Young-diagram inequalities for the SU(4) J₁–J₃ chain

For each n ∈ ℤ, the site aₙ has four states (colours), P swaps two sites, and

H = Σₙ [P(aₙ, aₙ₊₁) + 2 P(aₙ, aₙ₊₃)].

Bound the ground-state energy per site, e, in exact rationals.

Bounds are rounded outwards (lower ones down, upper ones up), but values after ≈ are rounded to the nearest. The gap and percentages come from the printed bounds.

Averaged over n, let x = ⟨P(aₙ, aₙ₊₁)⟩ and y = ⟨P(aₙ, aₙ₊₃)⟩, so that e = x + 2y. A block here is two groups of sites, with one coupling inside each and one between them. The sum P(A) of all swaps in a group equals Σ(column − row) over the boxes of its Young diagram, which has at most four rows and is written by row lengths. The swaps across are P(A; B) = P(A ∪ B) − P(A) − P(B), and α⊗β → γ gives the diagrams of A, B and A ∪ B. A block's lowest level is a linear inequality on the means, and a linear program combines these.

Single bonds give x ≥ −1 and y ≥ −1, so e ≥ −1 − 2 = −3. Such blocks of three or four gain nothing in x and y alone.

Blocks of five sites:
- P(a₁, a₃, a₅; a₂, a₄) is least for [21]⊗[11] → [2111], at −5 − 0 + 1 = −4, so 2x + y ≥ −2 (the last optimum had −3).
Then e = (1/2)(2x + y) + (3/2)y ≥ −1 − 3/2 = −5/2 = −2.5. An optimal point is x = −1/2, y = −1. Such blocks of six gain nothing in x and y alone.

Bring in the uncoupled p = ⟨P(aₙ, aₙ₊₂)⟩, which must cancel in the end:
- 2P(a₁, a₃, a₅; a₂, a₄) − P(a₂, a₄) is least for [111]⊗[2] → [2111], at 2(−5 + 3 − 1) − 1 = −7, tied with [21]⊗[11] → [2111] and [21]⊗[2] → [221], so 8x + 4y − p ≥ −7.
- P(a₁, a₂, a₃, a₅, a₇; a₄) is least for [221]⊗[1] → [2211], at −5 + 2 = −3, tied with [311]⊗[1] → [3111], so 2x + 2y + p ≥ −3.
Then e = (1/10)(8x + 4y − p) + (1/10)(2x + 2y + p) + (7/5)y ≥ −7/10 − 3/10 − 7/5 = −12/5 = −2.4. An optimal point is x = −2/5, y = −1, p = −1/5.

Bring in the uncoupled q = ⟨P(aₙ, aₙ₊₅)⟩ and r = ⟨P(aₙ, aₙ₊₆)⟩, which must cancel in the end:
- 3P(a₂, a₄, a₇; a₁) − P(a₂, a₄, a₇) is least for [111]⊗[1] → [1111], at 3(−6 + 3) − (−3) = −6, tied with [21]⊗[1] → [211] and [3]⊗[1] → [31], so 3x + 2y − p − q + 3r ≥ −6.
- 2P(a₁, a₄, a₅; a₂, a₇) − P(a₂, a₇) is least for [111]⊗[2] → [2111], at 2(−5 + 3 − 1) − 1 = −7, tied with [21]⊗[11] → [2111] and [21]⊗[2] → [221], so 2x + 4y + 4p − q + 2r ≥ −7.
- P(a₁, a₃, a₅, a₇; a₂, a₄) is least for [211]⊗[2] → [2211], at −5 + 2 − 1 = −4, tied with [22]⊗[11] → [2211], [22]⊗[2] → [222] and [31]⊗[11] → [3111], so 4x + 3y + q ≥ −4.
- 2P(a₁, a₇; a₄) − P(a₁, a₇) is least for [11]⊗[1] → [111], at 2(−3 + 1) − (−1) = −3, tied with [2]⊗[1] → [21], so 4y − r ≥ −3.
Then e = (1/35)(8x + 4y − p) + (3/35)(3x + 2y − p − q + 3r) + (1/35)(2x + 4y + 4p − q + 2r) + (4/35)(4x + 3y + q) + (11/35)(4y − r) ≥ −1/5 − 18/35 − 1/5 − 16/35 − 33/35 = −81/35 ≈ −2.3143. An optimal point is x = −71/175, y = −167/175, p = −11/175, q = 17/35, r = −143/175.

All two-group blocks of up to six among seven consecutive sites, with 6 unknowns, give e ≥ −348/151 ≈ −2.3046 from 6 inequalities, a separate certificate that is not printed. The uncoupled p, q and r were picked with hindsight, by trying subsets of the means in this program's certificate.

From above, take products of antisymmetrized blocks. A swap is −1 inside one, and between blocks its mean is the chance of equal colours. Periods of 1, 2, 3 and 4 sites were searched.
- Single sites, repeated every two sites: give colour 1 to a₁ and colour 2 to a₂. Then x = 0 and y = 0, so e ≤ 0.
- Pairs, repeated every four sites: antisymmetrize a₁a₄ in colours {1, 2} and a₃a₆ in colours {3, 4}. Then x = (2×0 + 2×1/2)/4 = 1/4 and y = (−2×1 + 2×0)/4 = −1/2, so e ≤ −3/4 = −0.75.
- Up to four sites, repeated every four sites: antisymmetrize a₁a₄a₇ in colours {1, 2, 3}; give colour 4 to a₂. Then x = (2×0 + 2×1/3)/4 = 1/6 and y = (−2×1 + 2×0)/4 = −1/2, so e ≤ −5/6 ≈ −0.8333.

Numerically, weighted clusters of 8 sites certify e ≥ −2.089 (3 s), and a matrix-product state of bond dimension 32 certifies e ≤ −1.331 (6 s). The gap between the rational bounds −348/151 (from all two-group blocks) and −5/6 is 1.47, about 71% of the best upper bound's depth below the infinite-temperature energy of 0.75.

The matrix-product state has x = −0.177, y = −0.577, p = 0.140, q = 0.276 and r = −0.0002 (uncertified).

With coupling J on the y bonds, e = x + Jy. Leaving out the uncoupled pairs, the inequalities above give:

J | optimal x, y | e ≥
0 to 1/2 | −1, 0 | −1
1/2 to 4 | −1/2, −1 | −1/2 − J